Testing a local energy checked on a grid for a quartic single well

(a) A particle on the line has H = −d²/dx² + V with V = x⁴/2 − x³/4 − 4x (ħ²/2m = 1). E₀ is its lowest energy. Let C be the least value of Hξ/ξ at x = −2, −1, 0, 1 and 2, where ξ > 0 has −ξ′/ξ = 2x²/3 − 1. Prove or refute the claim E₀ ≥ C.
(b) As in (a), with V = 4x⁴ − x³/4 − 4x and −ξ′/ξ = x².
(c) As in (a), with V = 9x⁴ − x³/4 − 4x and −ξ′/ξ = 2x.

Bounds are rounded outwards (lower ones down, upper ones up), and in the proof C is rounded towards E₀. Gaps and percentages come from the rounded numbers as printed.

(a) The local energy is x⁴/2 − x³/4 − 4x + 4x/3 − (4x⁴/9 − 4x²/3 + 1) = x⁴/18 − x³/4 + 4x²/3 − 8x/3 − 1, with the values
  x = −2: 8/9 + 2 + 16/3 + 16/3 − 1 = 113/9
  x = −1: 1/18 + 1/4 + 4/3 + 8/3 − 1 = 119/36
  x = 0: −1
  x = 1: 1/18 − 1/4 + 4/3 − 8/3 − 1 = −91/36
  x = 2: 8/9 − 2 + 16/3 − 16/3 − 1 = −19/9
so C = −91/36 < −2.527. But at x = 4/3 it is 128/729 − 16/27 + 64/27 − 32/9 − 1 = −1897/729, which is lower, so Barta's inequality with ξ does not give C.

For real W(x), integrating ‖ψ′ + Wψ‖² by parts gives H = A†A + U, with A = d/dx + W and U = V + W′ − W². As A†A ≥ 0, E₀ ≥ inf U, and a number lies under U if the difference can be written with no negative term. With W = kx² + bx + a, U = (1/2 − k²)x⁴ − (2bk + 1/4)x³ − (2ak + b²)x² + (−2ab + 2k − 4)x + b − a², and inf U is largest near a = −1.62, b = 0.570 and k = 0.560. For W = 9x²/16 + 9x/16 − 13/8,
  W′ = 9x/8 + 9/16 and W² = 81x⁴/256 + 81x³/128 − 387x²/256 − 117x/64 + 169/64
  U = 47x⁴/256 − 113x³/128 + 387x²/256 − 67x/64 − 133/64
  U + 7/3 = (x − 2/3)²[(47/256)(x − 245/141)² + 331/16920] + (1/180)(x + 1/6)² ≥ 0
so E₀ ≥ −7/3 > −2.334. That exceeds C, so the claim is true here.

Upper bound. The mean energy of any trial state is at least E₀. Take ψ = φ = e^(−(x − 5/4)²), so that ψ′/φ = 5/2 − 2x. Averaging over the normalized φ², x is Gaussian with mean 5/4 and variance 1/4, so ⟨x⟩ = 5/4, ⟨x²⟩ = 29/16, ⟨x³⟩ = 185/64 and ⟨x⁴⟩ = 1273/256. Then
  kinetic = ⟨4x² − 10x + 25/4⟩ = 29/4 − 25/2 + 25/4 = 1
  potential = ⟨x⁴/2 − x³/4 − 4x⟩ = 1273/512 − 185/256 − 5 = −1657/512
and E₀ ≤ 1 − 1657/512 = −1145/512 < −2.236.

So −2.334 ≤ E₀ ≤ −2.236, a gap of 4.7% of the zero-point energy (2.08). Numerically (uncertified) E₀ ≈ −2.2806. On the same scale the lower bound misses it by 2.6%, and the upper by 2.1%. C ≈ −2.5278 lies below the numerical E₀ by 12% of that scale.

(b) The local energy is 4x⁴ − x³/4 − 4x + 2x − x⁴ = 3x⁴ − x³/4 − 2x, with the values
  x = −2: 48 + 2 + 4 = 54
  x = −1: 3 + 1/4 + 2 = 21/4
  x = 0: 0
  x = 1: 3 − 1/4 − 2 = 3/4
  x = 2: 48 − 2 − 4 = 42
so C = 0. But at x = 1/2 it is 3/16 − 1/32 − 1 = −27/32, which is lower, so Barta's inequality with ξ does not give C.

With W = kx² + bx + a, U = (4 − k²)x⁴ − (2bk + 1/4)x³ − (2ak + b²)x² + (−2ab + 2k − 4)x + b − a², and inf U is largest near a = −0.819, b = 1.28 and k = 1.19. For W = 4x²/3 + x − 2/3,
  W′ = 8x/3 + 1 and W² = 16x⁴/9 + 8x³/3 − 7x²/9 − 4x/3 + 4/9
  U = 20x⁴/9 − 35x³/12 + 7x²/9 + 5/9
  U − 5/12 = 20x⁴/9 − 35x³/12 + 7x²/9 + 5/36 = (20/9)(x² − 21x/32 − 1/16)² + (49/768)(x − 10/7)² + 5x²/144 ≥ 0
so E₀ ≥ 5/12 > 0.416. That exceeds C, so the claim is true here.

Upper bound. Take ψ = φ = e^(−4(x − 1/3)²/3), so that ψ′/φ = 8/9 − 8x/3. Averaging over the normalized φ², x is Gaussian with mean 1/3 and variance 3/16, so ⟨x⟩ = 1/3, ⟨x²⟩ = 43/144, ⟨x³⟩ = 97/432 and ⟨x⁴⟩ = 5035/20736. Then
  kinetic = ⟨64x²/9 − 128x/27 + 64/81⟩ = 172/81 − 128/81 + 64/81 = 4/3
  potential = ⟨4x⁴ − x³/4 − 4x⟩ = 5035/5184 − 97/1728 − 4/3 = −271/648
and E₀ ≤ 4/3 − 271/648 = 593/648 < 0.916.

A more flexible state does better. Take ψ = (1 − x/2)φ with φ = e^(−9(x − 2/3)²/8), so that ψ′/φ = 9x²/8 − 3x + 1. Averaging over the normalized φ², x is Gaussian with mean 2/3 and variance 2/9, so ⟨x⟩ = 2/3, ⟨x²⟩ = 2/3, ⟨x³⟩ = 20/27, ⟨x⁴⟩ = 76/81, ⟨x⁵⟩ = 104/81 and ⟨x⁶⟩ = 1384/729. Then
  norm = ⟨x²/4 − x + 1⟩ = 1/6 − 2/3 + 1 = 1/2
  kinetic = ⟨81x⁴/64 − 27x³/4 + 45x²/4 − 6x + 1⟩ = 19/16 − 5 + 15/2 − 4 + 1 = 11/16
  potential = ⟨x⁶ − 65x⁵/16 + 17x⁴/4 − 5x³/4 + 4x² − 4x⟩ = 1384/729 − 845/162 + 323/81 − 25/27 + 8/3 − 8/3 = −373/1458
and E₀ ≤ (11/16 − 373/1458)/(1/2) = 5035/5832 < 0.864.

So 0.416 ≤ E₀ ≤ 0.864, a gap of 16% of the zero-point energy (2.78). Numerically (uncertified) E₀ ≈ 0.8278. On the same scale the lower bound misses it by 15%, and the upper bounds 0.916 and 0.864 by 3.2% and 1.3%. C = 0 lies below the numerical E₀ by 30% of that scale.

(c) The local energy is 9x⁴ − x³/4 − 4x + 2 − 4x², with the values
  x = −2: 144 + 2 − 16 + 8 + 2 = 140
  x = −1: 9 + 1/4 − 4 + 4 + 2 = 45/4
  x = 0: 2
  x = 1: 9 − 1/4 − 4 − 4 + 2 = 11/4
  x = 2: 144 − 2 − 16 − 8 + 2 = 120
so C = 2. But at x = 1/2 it is 9/16 − 1/32 − 1 − 2 + 2 = −15/32, which is lower, so Barta's inequality with ξ does not give C.

Take ψ = φ = e^(−3(x − 1/4)²/2), so that ψ′/φ = 3/4 − 3x. Averaging over the normalized φ², x is Gaussian with mean 1/4 and variance 1/6, so ⟨x⟩ = 1/4, ⟨x²⟩ = 11/48, ⟨x³⟩ = 9/64 and ⟨x⁴⟩ = 115/768. Then
  kinetic = ⟨9x² − 9x/2 + 9/16⟩ = 33/16 − 9/8 + 9/16 = 3/2
  potential = ⟨9x⁴ − x³/4 − 4x⟩ = 345/256 − 9/256 − 1 = 5/16
and E₀ ≤ 3/2 + 5/16 = 29/16 < 1.82. That is less than C, so the claim is false.

A valid lower bound. With W = kx² + bx + a, U = (9 − k²)x⁴ − (2bk + 1/4)x³ − (2ak + b²)x² + (−2ab + 2k − 4)x + b − a², and inf U is largest near a = −0.636, b = 1.87 and k = 1.28. For W = 3x²/2 + 3x/2 − 1/2,
  W′ = 3x + 3/2 and W² = 9x⁴/4 + 9x³/2 + 3x²/4 − 3x/2 + 1/4
  U = 27x⁴/4 − 19x³/4 − 3x²/4 + x/2 + 5/4
  U − 11/10 = 27x⁴/4 − 19x³/4 − 3x²/4 + x/2 + 3/20 = (27/4)(x² − 19x/54 − 1/8)² + (15/304)(x − 19/20)² + 431x²/8208 ≥ 0
so E₀ ≥ 11/10 = 1.1.

So 1.10 ≤ E₀ ≤ 1.82, a gap of 23% of the zero-point energy (3.17). Numerically (uncertified) E₀ ≈ 1.703. On the same scale the lower bound misses it by 19%, and the upper by 3.7%. C = 2 lies above the numerical E₀ by 9.4% of that scale.